Seven impenetrable particles of unequal masses

Point particles of masses 1, 3, 1, 4, 6, 6 and 3 keep that order in a hard box of length 1. H = −Σ(1/mᵢ)∂ᵢ², and ψ vanishes at every contact, so this is a billiard in a 7-simplex. Bound its ground energy E, in units of π².

Bounds are rounded outwards (lower ones down, upper ones up). Percentages come from the printed bounds.

Equal masses m are free fermions with E = 140/m, and adding mass lowers E, so 70/3 ≤ E ≤ 140.

Let s₀, …, s₇ be the gaps. Their product φ is positive, and its local energy Hφ/φ, whose minimum is a lower bound (Barta), is 2/(s₀s₁) + 2/(3s₁s₂) + 2/(s₂s₃) + 1/(2s₃s₄) + 1/(3s₄s₅) + 1/(3s₅s₆) + 2/(3s₆s₇). Apply AM–GM with the weights (8, 2, 7, 3, 3, 2, 5)/30. The resulting monomial is least at s = (8, 10, 9, 10, 6, 5, 7, 5)/60, so π²E ≥ 8×30³/(5¹⁰·6⁸·7¹⁴·8¹⁶·9⁹·10²⁰·12⁵·15⁵·18³)^(1/30), or E ≥ 37.09.

Dropping the kinetic energy of every (k + 1)-th particle turns it into a wall that may stand anywhere. A block between walls costs e/length², and by Hölder the blocks together cost at least (Σ∛e)³. Unequal blocks are triangles and tetrahedra, certified by finite elements. Their e and all cube roots are rounded down.

k | frozen particles | blocks' masses and e | cost
1 | 1, 3, 5, 7 | (3) 1/3; (4) 1/4; (6) 1/6 | (0.693 + 0.629 + 0.550)³ ≥ 6.560
1 | 2, 4, 6 | (1) 1; (1) 1; (6) 1/6; (3) 1/3 | (1 + 1 + 0.550 + 0.693)³ ≥ 34.10
2 | 1, 4, 7 | (3, 1) 3.111; (6, 6) 5/6 | (1.459 + 0.941)³ ≥ 13.82
2 | 2, 5 | (1) 1; (1, 4) 2.812; (6, 3) 1.214 | (1 + 1.411 + 1.066)³ ≥ 42.03
2 | 3, 6 | (1, 3) 3.111; (4, 6) 1.031; (3) 1/3 | (1.459 + 1.010 + 0.693)³ ≥ 31.61
3 | 1, 5 | (3, 1, 4) 6.515; (6, 3) 1.214 | (1.867 + 1.066)³ ≥ 25.23
3 | 2, 6 | (1) 1; (1, 4, 6) 5.678; (3) 1/3 | (1 + 1.784 + 0.693)³ ≥ 42.03
3 | 3, 7 | (1, 3) 3.111; (4, 6, 6) 2.713 | (1.459 + 1.394)³ ≥ 23.22
3 | 4 | (1, 3, 1) 10.83; (6, 6, 3) 3.054 | (2.212 + 1.450)³ ≥ 49.10

Each particle moves in k of its k + 1 rows, so E ≥ 6.560 + 34.10 ≥ 40.66, E ≥ (13.82 + 42.03 + 31.61)/2 ≥ 43.73 and E ≥ (25.23 + 42.03 + 23.22 + 49.10)/3 ≥ 46.52. From above, try Πsᵃ, with a power a for each gap.

gap | adjacent Σ1/m | a | Σ(1/m)/(2a − 1) | mean s
s₀ | 1 | 3/2 | 1/2 | 4/31.5 = 0.127
s₁ | 1 + 1/3 = 4/3 | 7/4 | 8/15 | 4.5/31.5 = 0.143
s₂ | 1/3 + 1 = 4/3 | 7/4 | 8/15 | 4.5/31.5 = 0.143
s₃ | 1 + 1/4 = 5/4 | 7/4 | 1/2 | 4.5/31.5 = 0.143
s₄ | 1/4 + 1/6 = 5/12 | 5/4 | 5/18 | 3.5/31.5 = 0.111
s₅ | 1/6 + 1/6 = 1/3 | 5/4 | 2/9 | 3.5/31.5 = 0.111
s₆ | 1/6 + 1/3 = 1/2 | 5/4 | 1/3 | 3.5/31.5 = 0.111
s₇ | 1/3 | 5/4 | 2/9 | 3.5/31.5 = 0.111

With Σ(2a + 1) = 31.5 and the fourth column's sum, Dirichlet's integral gives π²E ≤ 30.5×29.5×(281/90)/4. A polynomial factor improves on it:

degree | terms | E ≤ | excess over 49.10 | time
0 | 1 | 71.16 | 45% | 4 ms
1 | 8 | 68.94 | 40% | 4 ms
2 | 36 | 63.96 | 30% | 6 ms
3 | 120 | 62.07 | 26% | 20 ms

So 49.10 ≤ E ≤ 62.07, where the lower bound is the cost of freezing particle 4, since each row is a bound by itself. The last trial state has the mean gaps (0.137, 0.153, 0.153, 0.150, 0.105, 0.097, 0.109, 0.096).